Onsager's bound for 38 ions in a round harmonic trap

38 classical point ions move in three dimensions: 25 of kind A (charge q = 1, stiffness s = 1), 10 of kind B (charge q = 1, stiffness s = 3) and 3 of kind C (charge q = 1, stiffness s = 8). A pair at distance r has the energy qq′/r, and the trap gives each particle qsρ²/2, where ρ is its distance from the centre. A charge 4 of the same sign is fixed at the centre. Enclose the lowest energy E₀.

Bounds are rounded outwards (lower ones down, upper ones up). Percentage gaps come from the printed bounds.

Onsager's idea is to smear each charge over a ball of radius a. By Newton's theorem that can only lower the repulsions, and it adds the self-energy 3q²/(5a). The result is a charged fluid, whose energy is convex in its density, so it can't lie below the fluid's equilibrium.

The fluid. A layer that encloses the charge y balances at ρ³ = y/s, and adds (3/2)(sy²)^(1/3) per unit charge, whose integral is 0.9(sy⁵)^(1/3). Stiffer kinds lie inside, with empty gaps between them.
kind | y | ρ | energy
C | 4 to 7 | 0.794 to 0.956 | 27.96
B | 7 to 17 | 1.326 to 1.783 | 112.64
A | 17 to 42 | 2.571 to 3.476 | 355.57
The total is 496.17.

Smearing also raises a particle's trap energy by (3/10)qsa². The two costs are least at a³ = q/s, when the ball has the fluid's density, and then total 0.9q²/a. The table uses the unrounded a.
kind | a | cost each | cost in all
A | 1 | 0.9 | 22.50
B | 0.6934 | 1.29802 | 12.98
C | 0.5 | 1.8 | 5.40
Subtracting 40.88 gives E₀ ≥ 455.29.

The best of 300 numerical descents gives 455.29 ≤ E₀ ≤ 461.60. Its particles lie at these ρ:
kind | fluid | crystal | 2a | median distance to the nearest particle of any kind
A | 2.57–3.48 | 25 at 2.94–3.02 | 2.00 | 1.84
B | 1.33–1.78 | 10 at 1.47–1.50 | 1.39 | 1.25
C | 0.79–0.96 | 3 at 0.88–0.89 | 1.00 | 1.21

Overlapping balls account for under 0.1% of the gap (uncertified, from unrounded values): 2 AA pairs within 2.00, the closest at 1.94 (under 0.1%); 3 AB pairs within 1.69, the closest at 1.61 (under 0.1%) and 2 BC pairs within 1.19, the closest at 1.16 (under 0.1%). The rest is the smeared crystal's energy above the fluid's. Relative to the correlation energy, 34.57, by which the crystal undercuts the 496.17 of the fluid, the gap is 18%. Other shapes, each at its best size, do no better:
smearing | lower bound | gap
hollow spheres | 453.25 | 24%
Gaussian clouds | 453.91 | 22%
balls of one radius, 0.784 | 452.53 | 26%

By the virial theorem the trap holds a third of E₀, so in any ground state its energy is between 151.76 and 153.87.